Delsarte–Yudin and Cohn–Woo three-point bounds for 32 particles on the sphere S⁶ with the Gaussian core exp(−3r²)

N = 32 classical particles lie on the unit sphere in ℝ⁷, and r is the chord between two. The energy E sums exp(−3r²) over all 496 pairs, and E₀ is its minimum.

Bounds are rounded outwards (lower ones down, upper ones up). The percentages that pairs and triples leave or close come from the printed bounds.

With t = x·y = 1 − r²/2, a pair has f(t) = exp(6t − 6). The zonal polynomials of S⁶ are P₁ = t, P₂ = (7t² − 1)/6, P₃ = (3t³ − t)/2, P₄ = (33t⁴ − 18t² + 1)/16, … By the addition theorem, each structure factor S_k = 1 + (1/16) Σ_pairs P_k(t) is a sum of squares. For h = Σ c_k P_k,
E = 512 c₀ − 16 h(1) + Σ_pairs (f − h) + 16 Σ_(k≥1) c_k S_k,
so E₀ ≥ 512 c₀ − 16 h(1) if h ≤ f and c₁, c₂, … ≥ 0.

Where should h touch f? The uniform moments are ⟨t^j⟩ = 0, 1/7, 0, 1/21, … If S₁ to S_m vanished, a particle's 31 partners would have Σ t^j = 32⟨t^j⟩ − 1 = −1, 25/7, −1, 11/21, … up to j = m. Rule m, the Gauss or Radau quadrature for these sums, puts w partners at each root t of a polynomial. As f's derivatives are nonnegative, its Hermite interpolant there is an h ≤ f. Each has c_k ≥ 0, and proves E₀ ≥ 16 Σ w f. The last column is the rule's own 1 + Σ w P_(m+1)(t), which no real configuration can make negative. All entries are calculated from the unrounded t and w.
m | polynomial | t (w) | f(t) | lower bound | S_(m+1)
1 | 31t + 1 | −1/31 (31) | 0.002043 | 1.01 | −4.1
2 | (t + 1)(35t − 3) | −1 (3.37), 3/35 (27.63) | 6.144×10⁻⁶, 0.004146 | 1.83 | −3.5
3 | 28t² + 7t − 3 | −0.475 (11.4), 0.225 (19.6) | 0.0001431, 0.009584 | 3.031 | 0.22
At m = 4 the rule needs w = −0.29 at t = −1. Rule 3 has S₅ = 2.2, S₆ = 1.5, S₇ = 0.21, S₈ = 0.84, S₉ = 1.3, and nothing negative up to k = 16, so by duality those degrees add nothing.

For an explicit h of degree 3, round the nodes to −0.5, −0.5, 0.2, 0.2 (doubled where h is tangent). Calculated unrounded and shown to 6 decimals, f's divided differences are
order 0: 0.000123, 0.000123, 0.00823, 0.00823
order 1: 0.00074, 0.01158, 0.049378
order 2: 0.015486, 0.053997
order 3: 0.055016
h = 0.000123 + 0.00074(t + 0.5) + 0.015486(t + 0.5)² + 0.055016(t + 0.5)²(t − 0.2)
= 0.001614 + 0.018977t + 0.059499t² + 0.055016t³
= 0.010114 + 0.037316 P₁ + 0.050999 P₂ + 0.036678 P₃.
Here f − h = (t + 0.5)²(t − 0.2)² f⁽⁴⁾(ξ)/24 ≥ 0, h(1) = 0.13511 and E₀ ≥ 3.01.

Could real particles follow rule 3? Call its shells A, B. The polynomials ℓ_a = Σ ℓ_ak P_k that are 1 on shell a and 0 on the others are 0.3216 − 1.427 P₁, 0.6784 + 1.427 P₁. Sums of their products would be uniform averages, so a pair in shell c, at t, would carry 32 Σ ℓ_ak ℓ_bk P_k(t)/n_k − ℓ_a(1)δ_bc − ℓ_b(1)δ_ac triangles with the other sides a and b, where n_k = 1, 7 counts harmonics. The table uses the unrounded t and ℓ.
ab on c | Gram determinant | count
AA on A | 0.107 | 1.096
AB on A | 0.599 | 9.302
BB on A | 0.624 | 10.301
AA on B | 0.599 | 5.408
AB on B | 0.624 | 5.989
BB on B | 0.871 | 12.614
The counts aren't all integers. About one particle, each of its B partners would see others at azimuthal cosines −0.554 (×5.989), 0.184 (×12.614), so (from the unrounded values) their structure factors on S⁵ would start 0, 0, 0.09, 0.81, 2.2, 0.97.

For three distinct particles x, y, z let u = x·y, v = x·z, p = y·z − uv and q = (1 − u²)(1 − v²). The zonal polynomials of the azimuths about x become Q₀ = 1, Q₁ = p, Q₂ = (6p² − q)/5, Q₃ = (8p³ − 3pq)/5, Q₄ = (80p⁴ − 48p²q + 3q²)/35, Q₅ = (24p⁵ − 20p³q + 3pq²)/7, … Averaged over triples, M_k[i, j] = 30⟨u^i v^j Q_k⟩ + ⟨u^(i+j) (1 − u²)^k⟩ is positive semidefinite, by the same addition theorem, and the Gram determinant requires q ≥ p². A semidefinite program adds this up to total degree D, and interval arithmetic verifies its bound.
D | moments | nearest shells t (w) with w > 0.06, uncertified | lower bound | seconds
6 | 22 | −0.48 (11.4), 0.23 (19.6) | no gain | 0.2
8 | 40 | −0.48 (11.4), 0.23 (19.6) | no gain | 0.4
10 | 66 | −0.48 (11.4), 0.23 (19.6) | no gain | 0.7
12 | 101 | −0.48 (11.4), 0.23 (19.6) | no gain | 1.7

The best of 1000 numerical descents has, numerically, 7 kinds of site, with t from −0.615 to 0.372. Its verified energy gives 3.031 ≤ E₀ ≤ 3.138. Pairs alone leave 3.4% of the upper bound. Triples close 0% of that at D = 6, 0% at D = 8, 0% at D = 10 and 0% at D = 12, leaving 3.4%.